The order of the low levels of FH⁸⁺ at R = 0.4 bohr

Two electrons move in the continuum around fixed nuclei: F and H are a distance R apart, where R = 0.4. In atomic units Ĥ = h₁ + h₂ + 1/r₁₂, with h = −∇²/2 − 9/r_F − 1/r_H. Energies omit the nuclear repulsion, 9/0.4 = 22.5. The point group is C∞v, of whose rotations about the z axis only multiples of 45° are used to sort the states. Levels are numbered 1¹Σ⁺, 2¹Σ⁺, … in each sector. How much of their order can be proved?

Bounds are rounded outwards (lower ones down, upper ones up). Gaps come from the printed numbers.

The states of h below −4.5 are counted by the eigenvalues above 1 of its Birman–Schwinger kernel. Expanding that in 1300 Sturmians, with a bound on the rest, shows that eigenvalue number 15 is at most 0.844, so there are only 14: 6×σ + 3×π + δ. Gaussian orbitals |i⟩ approximate those, and 5×σ + 3×π + δ more allow for correlation. Bounds on their residuals prove h ≥ Σ eᵢ|i⟩⟨i| − 4.5(1 − P), where P projects on all 27. These are the main ones used below, with their radius about the centre of charge, their mean inverse distance from each kind of centre (which shows where they sit) and their e:

orbital | √⟨r²⟩ | ⟨1/r_F⟩ | ⟨1/r_H⟩ | e
1σ | 0.196 | 9.00 | 2.52 | −43.009
2σ | 0.558 | 2.48 | 3.17 | −13.041
1π | 0.578 | 2.35 | 1.78 | −11.859
3σ | 0.687 | 2.32 | 1.31 | −11.415
5σ | 1.3 | 1.10 | 1.25 | −5.678

Without repulsion a configuration has its bare energy, the sum of its e. A state with an electron outside P is only known to lie above −43.009 − 4.5 = −47.509, a ceiling on every bound from these orbitals. Bazley's projection restores part of the repulsion: by Cauchy–Schwarz, 1/r₁₂ is at least the operator that is (Q r₁₂ Q)⁻¹ on a set Q of configurations and 0 elsewhere, so that replacement lowers every level. Here Q holds all 729 products, and the true Ĥ in the same space gives upper bounds (8.8 s). Each gap is relative to the level's distance below the one-electron ion at −43.006.

level | leading configuration (uncertified) | its bare energy | lower | upper | gap
1¹Σ⁺ | (1σ)² over 99% | −43.009 − 43.009 = −86.018 | −80.920 | −80.532 | 1.0%
1³Σ⁺ | 1σ 2σ 98% | −43.009 − 13.041 = −56.050 | −54.048 | −54.024 | 0.22%
2¹Σ⁺ | 1σ 2σ 98% | −43.009 − 13.041 = −56.050 | −53.754 | −53.662 | 0.86%
1³Π | 1σ 1π 99% | −43.009 − 11.859 = −54.868 | −52.847 | −52.822 | 0.25%
2³Σ⁺ | 1σ 3σ 98% | −43.009 − 11.415 = −54.424 | −52.650 | −52.630 | 0.21%
1¹Π | 1σ 1π 98% | −43.009 − 11.859 = −54.868 | −52.631 | −52.559 | 0.75%
3¹Σ⁺ | 1σ 3σ 98% | −43.009 − 11.415 = −54.424 | −52.393 | −52.317 | 0.82%
3³Σ⁺ | 1σ 5σ 94% | −43.009 − 5.678 = −48.687 | −47.742 | −47.699 | 0.92%

The same calculation puts every other level at −47.674 or above, so exactly 3·1 + 1·2 + 3·3 + 1·6 = 20 states lie lower, counting each level's spin and spatial degeneracy. The proved order is 1¹Σ⁺ < 1³Σ⁺ < 2¹Σ⁺ < 1³Π < {2³Σ⁺, 1¹Π} < 3¹Σ⁺ < 3³Σ⁺, with overlapping enclosures in braces.

Separate Temple–Lehmann bounds with correlated Gaussians narrow 1¹Σ⁺ to [−80.5422865, −80.5422623], 1³Σ⁺ to [−54.03135, −54.02757], 2¹Σ⁺ to [−53.67113, −53.67043], 1³Π to [−52.82742, −52.82531] and 3¹Σ⁺ to [−52.32418, −52.32351].

Where one configuration makes up at least half of both a triplet and a singlet of the same symmetry, the best of these enclosures test Hund's rule. The means are those of the pure configuration in each spin:

configuration | levels | ⟨r₁₂⟩ | ⟨1/r₁₂⟩ | singlet − triplet | lower level
1σ 2σ | 1³Σ⁺, 2¹Σ⁺ | 0.573, 0.542 | 2.09, 2.51 | [0.35644, 0.36092] | triplet
1σ 1π | 1³Π, 1¹Π | 0.573, 0.541 | 2.11, 2.45 | [0.19431, 0.26842] | triplet
1σ 3σ | 2³Σ⁺, 3¹Σ⁺ | 0.652, 0.637 | 1.82, 2.21 | [0.30582, 0.32649] | triplet